A sum of squares for an Anderson impurity model on a tree of five sites

The operator cᵢσ removes an electron of spin σ, with nᵢσ = c†ᵢσcᵢσ and nᵢ = nᵢ↑ + nᵢ↓. Summing over both spins, over all sites and over the bonds 1–2, 2–3, 2–4, 4–5, H = −Σ t(c†ᵢσcⱼσ + h.c.) + Σ U nᵢ↑nᵢ↓ + Σ ε nᵢ. There are N particles. Enclose the lowest eigenvalue E₀ for
  (a) t = 3 on 2–4 and 1 elsewhere; U = 2 on site 2 and 0 elsewhere; ε = 1 on site 2 and 0 elsewhere; N = 6
  (b) t = 1; U = 6 on site 2 and 0 elsewhere; ε = −1 on site 2 and 0 elsewhere; N = 6

Bounds are rounded outwards (lower ones down, upper ones up). Unless stated otherwise, percentages come from the rounded numbers as printed.

(a) The aim is to write the energy as a constant plus squares A†A, whose means cannot be negative. H is unchanged by complex conjugation, ↑ ↔ ↓ and the site permutation (1 3). Average the ground state over the group that these generate, and write ≃ between operators that then have equal means. Then H ≃ 2n₂↑ − 8c†₁↑c₂↑ − 12c†₂↑c₄↑ − 4c†₄↑c₅↑ + 2n₂↑n₂↓. Take
  A₁ = c₁↑ − 4c₂↑ + c₃↑ + 3c₄↑ − c₅↑
    A₁†A₁ = n₁↑ + 16n₂↑ + n₃↑ + 9n₄↑ + n₅↑ − (4c†₁↑c₂↑ − c†₁↑c₃↑ − 3c†₁↑c₄↑ + c†₁↑c₅↑ + 4c†₂↑c₃↑ + 12c†₂↑c₄↑ − 4c†₂↑c₅↑ − 3c†₃↑c₄↑ + c†₃↑c₅↑ + 3c†₄↑c₅↑ + h.c.) ≃ 2n₁↑ + 16n₂↑ + 9n₄↑ + n₅↑ − 16c†₁↑c₂↑ + 2c†₁↑c₃↑ + 12c†₁↑c₄↑ − 4c†₁↑c₅↑ − 24c†₂↑c₄↑ + 8c†₂↑c₅↑ − 6c†₄↑c₅↑
  A₂ = 4c†₃↑ − c†₄↑ − 3c†₅↑
    A₂†A₂ = 26 − 16n₃↑ − n₄↑ − 9n₅↑ + (4c†₃↑c₄↑ + 12c†₃↑c₅↑ − 3c†₄↑c₅↑ + h.c.) ≃ 26 − 16n₁↑ − n₄↑ − 9n₅↑ + 8c†₁↑c₄↑ + 24c†₁↑c₅↑ − 6c†₄↑c₅↑
  A₃ = 3c†₁↑ + 6c†₂↑ + c†₃↑ + 6c†₄↑ + 2c†₅↑
    A₃†A₃ = 86 − 9n₁↑ − 36n₂↑ − n₃↑ − 36n₄↑ − 4n₅↑ − (18c†₁↑c₂↑ + 3c†₁↑c₃↑ + 18c†₁↑c₄↑ + 6c†₁↑c₅↑ + 6c†₂↑c₃↑ + 36c†₂↑c₄↑ + 12c†₂↑c₅↑ + 6c†₃↑c₄↑ + 2c†₃↑c₅↑ + 12c†₄↑c₅↑ + h.c.) ≃ 86 − 10n₁↑ − 36n₂↑ − 36n₄↑ − 4n₅↑ − 48c†₁↑c₂↑ − 6c†₁↑c₃↑ − 48c†₁↑c₄↑ − 16c†₁↑c₅↑ − 72c†₂↑c₄↑ − 24c†₂↑c₅↑ − 24c†₄↑c₅↑
  A₄ = n₂↑ (a G condition, as squares of one-body operators are called)
    A₄² = n₂↑
  (Σn − 6) ≃ −6 + 4n₁↑ + 2n₂↑ + 2n₄↑ + 2n₅↑, whose mean is 0
Let W = 3A₁†A₁ + A₂†A₂ + A₃†A₃ + 2A₄² + 5(Σn − 6), and compare it with the energy term by term:
operator | coefficient in W | in 12H
c†₁↑c₂↑ | 3·(−16) − 48 = −96 | −96
c†₂↑c₄↑ | 3·(−24) − 72 = −144 | −144
c†₄↑c₅↑ | 3·(−6) − 6 − 24 = −48 | −48
n₂↑n₂↓ | 0 | 24
n₂↑ | 3·16 − 36 + 2 + 5·2 = 24 | 24
n₁↑ | 3·2 − 16 − 10 + 5·4 = 0 | 0
c†₁↑c₃↑ | 3·2 − 6 = 0 | 0
c†₁↑c₄↑ | 3·12 + 8 − 48 = −4 | 0
c†₁↑c₅↑ | 3·(−4) + 24 − 16 = −4 | 0
c†₂↑c₅↑ | 3·8 − 24 = 0 | 0
n₄↑ | 3·9 − 1 − 36 + 5·2 = 0 | 0
n₅↑ | 3 − 9 − 4 + 5·2 = 0 | 0
1 | 26 + 86 + 5·(−6) = 82 | 0
So 12H ≃ W − 82 + 4c†₁↑c₄↑ + 4c†₁↑c₅↑ + 24n₂↑n₂↓. As ⟨W⟩ ≥ 0 and products of n's have means in [0, 1] and the other terms in [−½, ½], E₀ ≥ (−82 − 2 − 2)/12 = −43/6 ≥ −7.1667.

For an upper bound, take the product (unnormalized; a ket lists its sites' occupations 0, ↑, ↓ or 2, and its own creation operators stand in the order of those sites, ↑ before ↓):
  3|2220⟩ − |22↑↓⟩ + |22↓↑⟩ + 5|2↑2↓⟩ + 2|2↑↓2⟩ − 5|2↓2↑⟩ − 2|2↓↑2⟩ + 7|2022⟩ − |↑22↓⟩ + 2|↑↓22⟩ + |↓22↑⟩ − 2|↓↑22⟩ on sites 1, 2, 3 and 4, with ⟨c†₁↑c₂↑⟩ = ⟨c†₁↓c₂↓⟩ = ⟨c†₂↑c₃↑⟩ = ⟨c†₂↓c₃↓⟩ = 19/128, ⟨c†₂↑c₄↑⟩ = ⟨c†₂↓c₄↓⟩ = 27/64, ⟨n₂↑n₂↓⟩ = 13/128, ⟨n₂↑⟩ = ⟨n₂↓⟩ = 23/64
  |0⟩ on site 5
The blocks are created one after another. Between two of them, hopping has mean 0, and densities are independent. This gives −8·(19/128) − 12·(27/64) = −25/4 from the hopping, 2·(13/128) = 13/64 from the interaction and 2·(23/64) = 23/32 from the site terms. So ⟨H⟩ = −341/64 ≤ −5.3281.

Hence −7.1667 ≤ E₀ ≤ −5.3281, a gap of 29% of the energy that the trial state gains by hopping (6.25). Numerically (uncertified) E₀ ≈ −6.4977, so the upper bound has 64% of the slack. Of the unrounded lower bound's slack in the ground state, in shares rounded to add up, the squares in turn hold 4%, 4%, 10%, 9%, and the leftover terms 73%.

(b) Average as before. Then H ≃ −2n₂↑ − 8c†₁↑c₂↑ − 4c†₂↑c₄↑ − 4c†₄↑c₅↑ + 6n₂↑n₂↓. Take
  A₁ = 2c₁↑ − 4c₂↑ + 2c₃↑ + 2c₄↑ − 3n₂↓c₂↑
    A₁†A₁ = 4n₁↑ + 16n₂↑ + 4n₃↑ + 4n₄↑ + 33n₂↑n₂↓ − (8c†₁↑c₂↑ − 4c†₁↑c₃↑ − 4c†₁↑c₄↑ + 8c†₂↑c₃↑ + 8c†₂↑c₄↑ − 4c†₃↑c₄↑ + 6n₂↓c†₁↑c₂↑ + 6n₂↓c†₂↑c₃↑ + 6n₂↓c†₂↑c₄↑ + h.c.) ≃ 8n₁↑ + 16n₂↑ + 4n₄↑ − 32c†₁↑c₂↑ + 8c†₁↑c₃↑ + 16c†₁↑c₄↑ − 16c†₂↑c₄↑ + 33n₂↑n₂↓ − 24n₂↑c†₁↓c₂↓ − 12n₂↑c†₂↓c₄↓
  A₂ = 2c†₁↑ + 4c†₂↑ + 2c†₃↑ + 2c†₄↑ − 3n₂↓c†₂↑
    A₂†A₂ = 28 − 4n₁↑ − 16n₂↑ − 15n₂↓ − 4n₃↑ − 4n₄↑ + 15n₂↑n₂↓ − (8c†₁↑c₂↑ + 4c†₁↑c₃↑ + 4c†₁↑c₄↑ + 8c†₂↑c₃↑ + 8c†₂↑c₄↑ + 4c†₃↑c₄↑ − 6n₂↓c†₁↑c₂↑ − 6n₂↓c†₂↑c₃↑ − 6n₂↓c†₂↑c₄↑ + h.c.) ≃ 28 − 8n₁↑ − 31n₂↑ − 4n₄↑ − 32c†₁↑c₂↑ − 8c†₁↑c₃↑ − 16c†₁↑c₄↑ − 16c†₂↑c₄↑ + 15n₂↑n₂↓ + 24n₂↑c†₁↓c₂↓ + 12n₂↑c†₂↓c₄↓
  A₃ = c†₂↑
    A₃†A₃ = 1 − n₂↑
Let W = A₁†A₁ + A₂†A₂ + A₃†A₃:
operator | in W | in 8H
c†₁↑c₂↑ | −32 − 32 = −64 | −64
c†₂↑c₄↑ | −16 − 16 = −32 | −32
c†₄↑c₅↑ | 0 | −32
n₂↑n₂↓ | 33 + 15 = 48 | 48
n₂↑ | 16 − 31 − 1 = −16 | −16
n₁↑ | 8 − 8 = 0 | 0
c†₁↑c₃↑ | 8 − 8 = 0 | 0
c†₁↑c₄↑ | 16 − 16 = 0 | 0
n₂↑c†₁↓c₂↓ | −24 + 24 = 0 | 0
n₄↑ | 4 − 4 = 0 | 0
n₂↑c†₂↓c₄↓ | −12 + 12 = 0 | 0
1 | 28 + 1 = 29 | 0
So 8H ≃ W − 29 − 32c†₄↑c₅↑. Thus E₀ ≥ (−29 − 16)/8 = −45/8 = −5.625.

For an upper bound, fill the orthogonal orbitals (−2, −1, −2, 3, 4), (1, 0, −1, 0, 0) and (2, 2, 2, 2, 1) with both spins. Then γᵢⱼ = ⟨c†ᵢcⱼ⟩ for one spin is the sum of vᵢvⱼ/|v|² over the orbitals v, so γ₁₁ = γ₃₃ = 29/34, γ₂₂ = 9/34, γ₄₄ = 1/2, γ₅₅ = 9/17, γ₁₂ = γ₂₃ = 5/17, γ₂₄ = 5/34, γ₄₅ = 8/17. By Wick's theorem, ⟨nᵢnⱼ⟩ = γᵢᵢγⱼⱼ − γᵢⱼ², without the last term for opposite spins, so ⟨n₂↑n₂↓⟩ = 81/1156. This gives −8·(5/17) − 4·(5/34) − 4·(8/17) = −82/17 from the hopping, 6·(81/1156) = 243/578 from the interaction and −2·(9/34) = −9/17 from the site terms. So ⟨H⟩ = −2851/578 ≤ −4.9325.

Hence −5.625 ≤ E₀ ≤ −4.9325, a gap of 14% of the energy that the trial state gains by hopping (4.824). Numerically E₀ ≈ −5.2861, so the upper bound has 51% of the slack. The squares hold 14%, 23%, 23%, and the leftover terms 40%.